When do the charges 1 and −4 bind the state (0,1,2)?

An electron in ℝ³ has H = −½Δ − 1/r_A + 4/r_B in atomic units, with A and B fixed R apart. In ξ = (r_A+r_B)/R and η = (r_B−r_A)/R, that state has axial angular momentum m = 2, no node in ξ and one node in η. We enclose the critical distance R* beyond which its energy E is negative.

Bounds are rounded outwards (lower ones down, upper ones up). Gaps and percentages come from the printed bounds, and the last table's shares are rounded down.

Far apart it is A's n = 4 parabolic state with n₁ = 0 and n₂ = 1, and E ≈ −1/32 + 4/R + 24/R², whose first two terms cancel at R = 128. By scaling, a level once bound stays so as R grows. At zero energy, 2r_Ar_B·H splits into X = −∂(ξ²−1)∂ + 4/(ξ²−1) + 3Rξ and Y = −∂(1−η²)∂ + 4/(1−η²) − 5Rη. The state is bound exactly when X's lowest eigenvalue α and Y's second β have α + β < 0.
Put κ² = 6R and x = κ(ξ−1). Expand in Laguerre functions, f = x e^(−x/2) Σ cₖLₖ⁽²⁾(x), whose squared norms go as the binomials C(k+2,2). X is the diagonal κ(2k+3) + κ²/2 + ¼, plus D†D with D = x d/dx + ½, minus 2κ/(x+2κ). D†D is a sum of squares, Σ ¼C(k+2,2)[k·cₖ₋₁ − (k+3)cₖ₊₁]². The last term is −1 plus more squares, since f²x/(x+2κ) is the minimum of (f−d)² + xd²/(2κ) over a second series d with coefficients dₖ. On series Σ (2l+1)uₗPₗ⁽²⁾(η) of associated Legendre functions, Y has the form Σ C(l+2,4)[(2l+1)(l²+l−5R)uₗ² + 5R(l+3)(uₗ−uₗ₊₁)²]. Dropping squares lowers every eigenvalue, setting coefficients to zero raises it, and the negative pivots of Gaussian elimination count a form's negative eigenvalues. Forms are shown rounded, but their pivots come from the exact ones.

Take κ = 25, so R = 625/6, and drop the squares that reach k ≥ 2 or l ≥ 14. X − 380 leaves a tail ≥ 106 and
6.75c₀² + 170.3c₁² + 0.25(3c₁)² + (c₀ − d₀)² + 3(c₁ − d₁)² + 0.06(d₀ − d₁)²,
with the pivots 1.06 (d₀), 6.81 (c₀), 3.06 (d₁), 173 (c₁), so α ≥ 380. Y + 380 leaves a tail ≥ 69.1 and this matrix:
l | diagonal | to l+1 | pivot
2 | 1930 | −2604 | 1930
3 | 13720 | −15625 | 10206
4 | 54000 | −54688 | 30079
5 | 157850 | −145833 | 58421
6 | 384020 | −328125 | 19987
7 | 824040 | −656250 | −4.56×10⁶
8 | 1613640 | −1203125 | 1.71×10⁶
9 | 2946900 | −2062500 | 2.10×10⁶
10 | 5093550 | −3.352×10⁶ | 3.07×10⁶
11 | 8419840 | −5.214×10⁶ | 4.76×10⁶
12 | 13413400 | −7.820×10⁶ | 7.70×10⁶
13 | 9337510 | – | 1.40×10⁶
With one negative pivot, β ≥ −380, so R* ≥ 625/6.

Take κ = 30, so R = 150, and zero the coefficients with k ≥ 2 or l ≥ 14. X − 545 leaves the form
−5.75c₀² + 162.8c₁² + 0.25(3c₁)² + 0.75c₀² + 1.5(2c₁)² + (c₀ − d₀)² + 3(c₁ − d₁)² + 0.05(d₀ − d₁)² + 0.2d₁²,
with the pivots 1.05 (d₀), −4.95 (c₀), 3.25 (d₁), 171 (c₁), so α < 545. Y + 545 leaves this matrix:
l | diagonal | to l+1 | pivot
2 | 2755 | −3750 | 2755
3 | 19495 | −22500 | 14391
4 | 76275 | −78750 | 41096
5 | 221375 | −210000 | 70470
6 | 534170 | −472500 | −91625
7 | 1135890 | −945000 | 3.57×10⁶
8 | 2202690 | −1732500 | 1.95×10⁶
9 | 3981450 | −2970000 | 2.44×10⁶
10 | 6808725 | −4826250 | 3.20×10⁶
11 | 11133265 | −7507500 | 3.85×10⁶
12 | 17542525 | −11261250 | 2.92×10⁶
13 | 26793585 | – | −1.66×10⁷
With 2 negative pivots, β < −545, so R* < 150.

With R tuned, longer cuts close in on R*:
Laguerre terms | Legendre terms | R* ≥ | R* < | gap/R* | time
2 | 3 | 37.0 | none | – | 10 ms
2 | 6 | 65.3 | none | – | 10 ms
2 | 9 | 102 | 225 | 93% | 10 ms
2 | 12 | 115 | 140 | 19% | 20 ms
2 | 15 | 130.2 | 132.5 | 1.7% | 20 ms
3 | 18 | 132.131 | 132.151 | 0.015% | 20 ms
3 | 21 | 132.14627 | 132.14679 | 0.00039% | 20 ms
4 | 21 | 132.14628 | 132.14679 | 0.00039% | 20 ms
6 | 21 | 132.146697 | 132.146772 | 5.7×10⁻⁵% | 30 ms
The estimate 128 was 3.1% too small.

Past 132, separation at E < 0 encloses the energy:
R | E | share of −1/32, at least | large-R series
150 | [−0.00448, −0.00376] | 12% | −0.00352
170 | [−0.00705, −0.00704] | 22% | −0.00689
210 | [−0.0118, −0.0117] | 37% | −0.0117
260 | [−0.0156, −0.0155] | 49% | −0.0155
400 | [−0.0212, −0.0211] | 67% | −0.0211
660 | [−0.0252, −0.0251] | 80% | −0.0251